Bazley's bounds for two electrons on a sphere around a magnetic monopole, with truncated Coulomb repulsion

Two electrons on a sphere that is pierced evenly by one flux quantum have H = ½(π₁² + π₂²) + V, with V = 8/(1 + r) along the chord r, for unit radius. The π are kinetic momenta, every Landau level is kept, and there is no Zeeman term. E is the lowest level with total angular momentum 0, whose states are spatially antisymmetric.

Bounds are rounded outwards (lower ones down, upper ones up). Gaps come from the printed numbers.

Write the state as f(r) times the free state in the lowest Landau level. On f, H = 1/2 + K + V, and means ⟨…⟩ have the weight r³ on [0, 2]. Here Krᵏ = ¼k(k + 4) rᵏ − k(k + 2) rᵏ⁻², so Kr² = −8 + 3r² and Kr⁴ = −24r² + 8r⁴. ⟨Krᵏ⟩ = 0 and ⟨r⟩ = 8/5 give ⟨r²⟩ = 8/3, ⟨r³⟩ = 32/7, ⟨r⁴⟩ = 8, ⟨r⁵⟩ = 128/9, ⟨r⁶⟩ = 128/5, ⟨r⁷⟩ = 512/11, ⟨r⁸⟩ = 256/3 and ⟨r⁹⟩ = 2048/13.

K has eigenfunctions f₀ = 1, f₁ = 1 − (3/8)r² and f₂ = 1 − r² + (5/24)r⁴, at 0, 3 and 8, and ⟨f₁²⟩ = ⟨1 − (3/4)r² + (9/64)r⁴⟩ = 1 − 2 + 9/8 = 1/8 and ⟨f₂²⟩ = ⟨1 − 2r² + (17/12)r⁴ − (5/12)r⁶ + (25/576)r⁸⟩ = 1 − 16/3 + 34/3 − 32/3 + 100/27 = 1/27. If P projects on the first n, Schwarz's inequality gives Bazley's V ≥ P(PV⁻¹P)⁻¹P. K plus this smaller operator is an n × n matrix with all other levels untouched, so its levels are lower bounds. V⁻¹ = (1 + r)/8 needs
⟨f₀|1 + r|f₀⟩ = ⟨1 + r⟩ = 1 + 8/5 = 13/5
⟨f₀|1 + r|f₁⟩ = ⟨1 + r − (3/8)r² − (3/8)r³⟩ = 1 + 8/5 − 1 − 12/7 = −4/35
⟨f₁|1 + r|f₁⟩ = ⟨1 + r − (3/4)r² − (3/4)r³ + (9/64)r⁴ + (9/64)r⁵⟩ = 83/280
⟨f₀|1 + r|f₂⟩ = ⟨1 + r − r² − r³ + (5/24)r⁴ + (5/24)r⁵⟩ = −8/945
⟨f₁|1 + r|f₂⟩ = ⟨1 + r − (11/8)r² − (11/8)r³ + (7/12)r⁴ + (7/12)r⁵ − (5/64)r⁶ − (5/64)r⁷⟩ = −268/10395
⟨f₂|1 + r|f₂⟩ = ⟨1 + r − 2r² − 2r³ + (17/12)r⁴ + (17/12)r⁵ − (5/12)r⁶ − (5/12)r⁷ + (25/576)r⁸ + (25/576)r⁹⟩ = 11621/135135.
Normalized, V⁻¹ ≈ [[0.3250, −0.04041, −0.005499], [−0.04041, 0.2964, −0.04736], [−0.005499, −0.04736, 0.2902]], which is inverted before rounding.
n = 1 gives the level 8/(13/5) ≈ 3.077, but f₁ stays at 3, so only E − 1/2 ≥ 3.
For n = 2, inverting and adding K gives [[3.130, 0.427], [0.427, 6.432]], with lowest eigenvalue 4.781 − √(1.651² + 0.427²) ≈ 3.076 < 8, so E − 1/2 ≥ 3.075.
For n = 3, inverting and adding K gives [[3.135, 0.449, 0.133], [0.449, 6.528, 0.584], [0.133, 0.584, 11.543]], with lowest eigenvalue 3.076 < 15, so E − 1/2 ≥ 3.076.

Rayleigh–Ritz in the same functions gives upper bounds. Here are the bounds on E − 1/2, with gaps relative to V's shift of this level, about 3.08.
n | lower | upper | gap
1 | 3.000 | 3.137 | 4.4%
2 | 3.0757 | 3.0770 | 0.042%
4 | 3.076394 | 3.076466 | 0.0023%
8 | 3.0764520 | 3.0764545 | 8.1×10⁻⁵%
16 | 3.076454293 | 3.076454348 | 1.8×10⁻⁶%
32 | 3.07645434589 | 3.07645434682 | 3.0×10⁻⁸%
Inner projections and Rayleigh–Ritz on 8 powers of r, odd ones included (30 ms), give 3.07645434594 ≤ E − 1/2 ≤ 3.07645434685. Altogether 3.57645434594 ≤ E ≤ 3.57645434682.